LiH³⁺ at a bond length of 0.6: finding a lower bound with a short, complete proof

An electron moves around two fixed nuclei on the z axis: A, of charge 3, at z = −0.3, and B, of charge 1, at z = 0.3. Its distances are a from A and b from B. E is the ground-state energy. In atomic units, without the constant Coulomb energy between A and B,
  H = −∇²/2 + V, with V = −3/a − 1/b.
A large variational calculation gives a computed E, which guides the searches but is not used in the proofs. The task is to prove a lower bound without a basis set, and to find an upper bound.

Use the prolate spheroidal coordinates λ = 5(a + b)/3 and μ = 5(a − b)/3, and let p = λ² − μ², so that λ ≥ 1, −1 ≤ μ ≤ 1 and V = 20μ/(3p) − 40λ/(3p). The lowest state is unique and has no nodes, so it is a function of λ and μ. With Δ = ∇²,
  |∇λ|² = 100(λ² − 1)/(9p), |∇μ|² = 100(1 − μ²)/(9p), ∇λ·∇μ = 0, Δλ = 200λ/(9p), Δμ = −200μ/(9p).

The local energy of φ = exp(−S) is
  W = Hφ/φ = V + ΔS/2 − |∇S|²/2.
For any state ψ of this form, integration by parts gives ⟨ψ|H − W|ψ⟩ = ∫|∇ψ − ψ∇φ/φ|²/2 ≥ 0, so E ≥ inf W (Barta's inequality). Here S must be finite inside the region. It may have cusps, but no kink across a surface, which would add a delta function to W. To be checked by hand, the proof must be short, so allow at most 15 terms in the numerator of W minus a constant, as one fraction in λ and μ. Limits are for ε → 0⁺. Proved bounds are rounded outwards, the window comes from the printed bounds, and its percentage is rounded up.

A beam search adds simple terms to S one at a time, within that limit, with constants sized from the variational calculation. At each step it keeps up to three forms of S, judged by their gap to the computed E and the length of the numerator, and in all it tries about 50. The steps below retrace the start of the winning form, and show in hindsight that all but the last fall short of the final bound. Each new term is compared with others that are picked afterwards, from those that do clearly worse, or from the best few of those that are too long for the search.

Start with S = αλ + βμ, for which
  W = −50α²(λ² − 1)/(9p) − 50β²(1 − μ²)/(9p) + 20(5α − 6)λ/(9p) + 20(3 − 5β)μ/(9p).
A search over simple configurations finds a few that bound inf W from above.
  At λ = 1, μ = ε − 1 (at A), εW tends to C₁ = 50α/9 + 50β/9 − 10, which must not be negative.
  At λ = 2, μ = 1 (on the axis, 0.30 from B), W is W₁ = −50α²/9 + 200α/27 − 100β/27 − 20/3.
So inf W ≤ W₁ + 2C₁/3 = −50α²/9 + 100α/9 − 40/3 = −70/9 − 50(α − 1)²/9. Whatever the coefficients, that is at most −7.7.

Some candidates for a term γf, with all the coefficients optimized (computed):
  f | terms in the numerator | best γ | inf W
  μ²/λ | 13 | −0.18 | −6.79
  ln(2 + λ) | 11 | no gain (meaning under about 1% of what is left to gain)
  ln(5 + λ² − μ²) | 22 | 0.53 | −6.88
  μ² | 7 | −0.11 | −6.37
Another candidate within the limit, ln(4 − μ), does better at this step. But the winning form has f = μ², for which Δf = 200(1 − 3μ²)/(9p), so that S = αλ + βμ + γμ² and
  W = 100γ(1 − μ²)/(9p) − 50α²(λ² − 1)/(9p) + 20(5α − 6)λ/(9p) + 20(3 − 5β)μ/(9p) − 200γμ²/(9p) − 50(1 − μ²)(β + 2γμ)²/(9p).
A search over simple configurations finds a few that bound inf W from above.
  At λ = 1.5, μ = −0.5 (0.30 from A), W is W₁ = −125α²/36 − 25β²/12 + 25βγ/6 − 25γ²/12 + 25α/3 + 25β/9 + 25γ/18 − 35/3.
  At λ = 2, μ = −1 (on the axis, 0.30 from A), W is W₂ = −50α²/9 + 200α/27 + 100β/27 − 200γ/27 − 100/9.
  At λ = 1.5, μ = 1 (on the axis, 0.15 from B), W is W₃ = −50α²/9 + 40α/3 − 80β/9 − 160γ/9 − 32/3.
So inf W ≤ 88W₁/125 + 27W₂/125 + 2W₃/25 = −184α²/45 − 22β²/15 + 44βγ/15 − 22γ²/15 + 128α/15 + 92β/45 − 92γ/45 − 172/15, which is concave. Whatever the coefficients, that is at most −6.3.

Some candidates for a term δf, with all the coefficients optimized (computed):
  f | terms in the numerator | best δ | inf W
  ln(2 − μ) | 13 | 0.74 | −6.246
  λ/(2 + λ) | 27 | −0.22 | −6.292
  1/(4 − μ) | 19 | −7.3 | −6.233
  μ³ | 9 | −0.022 | −6.238
Another candidate within the limit, ln(4 − μ), does better at this step. But the winning form has f = μ³, for which Δf = 200(μ − 2μ³)/(3p), so that S = αλ + βμ + γμ² + δμ³.
The winning form has one more term, ln(λ), which raises inf W to about −6.167 (computed). But no short proof is found beyond this step, so stop here.
This step's optimum has α ≈ 0.999, β ≈ 0.666, γ ≈ −0.112 and δ ≈ −0.0220. To leave room to round the coefficients, aim for E ≥ −6.25.

Round the coefficients to fractions one at a time, optimizing the rest again. Repeat with larger denominators, and keep the shortest proof found. With S = λ + 0.666μ − 0.112μ² − 0.022μ³,
  p(V + 6.25) = 25λ²/4 − 40λ/3 + 20μ/3 − 25μ²/4
  pΔS/2 = 100λ/9 − 56/45 − 122μ/15 + 56μ²/15 + 22μ³/15
  p|∇S|²/2 = 50(λ² − 1)/9 + 50(1 − μ²)(333/500 − 28μ/125 − 33μ²/500)²/9
The variables separate, as p(W + 6.25) = F + G with
  F = 50/9 − 20λ/9 + 25λ²/36
  G = −56/45 − 22μ/15 − 151μ²/60 + 22μ³/15 − 50(1 − μ²)(333/500 − 28μ/125 − 33μ²/500)²/9
Numerically, F is lowest near λ = 1.60, at 3.778, and G near μ = −1.00, at −3.761. As p > 0, it is enough to prove F ≥ 3.77 and G ≥ −3.77.
Clearing the denominators of F,
  N = 900(F − 3.77) = 1607 − 2000λ + 625λ²
Put λ = 1 + w, with w ≥ 0. Then
  N = 232 − 750w + 625w²
    Its terms come closest to cancelling near w = 0.61, so try simple squares, including some that are small there, and choose among them by linear programming:
    = 25(3 − 5w)² + 7
Clearing the denominators of G,
  M = 45000(3.77 + G) = 2761 + 8592μ + 7073μ² − 15984μ³ − 10523μ⁴ + 7392μ⁵ + 1089μ⁶
Put μ = 2v − 1, with 0 ≤ v ≤ 1. Then
  M = 400 + 38024v − 262792v² + 625984v³ − 498368v⁴ + 27456v⁵ + 69696v⁶ = 100(1 + 100v + 20v²)(2 − 7v + 5v²)² + 4v(1 − v)²(206 + 989v + 14194v³ + 4635v⁴) + 12v³(1 − v²)(506 + 1545v²) + 400v⁴
In the final forms, every term is a product of squares and of factors that are nonnegative in the allowed ranges, so W ≥ −6.25 everywhere, and E ≥ −6.25.

For an upper bound, try ψ = P exp(−S), with S = αλ and P a polynomial. With the parameters optimized (computed), a constant polynomial gives −5.413.
For one more term in it, 10 candidates are tried. The best, and a few of those that do clearly worse, would give:
  μ⁴: −5.440
  μ: −6.014
  λμ: −5.848
  μ³: −5.710
  λμ²: −5.442
Keep μ.
The other nine are tried for the next term, and are listed in the same way:
  λ³: −6.014
  μ²: −6.130
  λμ: −6.014
  λ²: −6.014
Keep μ².

Take S = λ and P = 8 − 6μ + 3μ². By the variational principle E ≤ ⟨WP² + |∇P|²/2⟩/⟨P²⟩, where ⟨X⟩ is the mean of X with weight exp(−2S). Here
  W = V + ΔS/2 − |∇S|²/2 = 10(5 − 2λ + 6μ − 5λ²)/(9p)
  P² = 64 − 96μ + 84μ² − 36μ³ + 9μ⁴
  |∇P|²/2 = 200(1 − 2μ + 2μ³ − μ⁴)/p
The volume element is proportional to λ² − μ², with μ from −1 to 1 and λ from 1 to ∞. Every integrand is then a polynomial times exp(−kλ), and the integrals Aₙ of λⁿ exp(−kλ) obey Aₙ = A₀ + nAₙ₋₁/k.
With the exact means, ⟨P²⟩ ≈ 90.037 and ⟨WP² + |∇P|²/2⟩ = −7174/13, which proves E ≤ −6.129.

Together, −6.25 ≤ E ≤ −6.129, a window of 0.121. The continuum starts at 0, so the state is bound, and the window is at most 2.0% of its binding energy.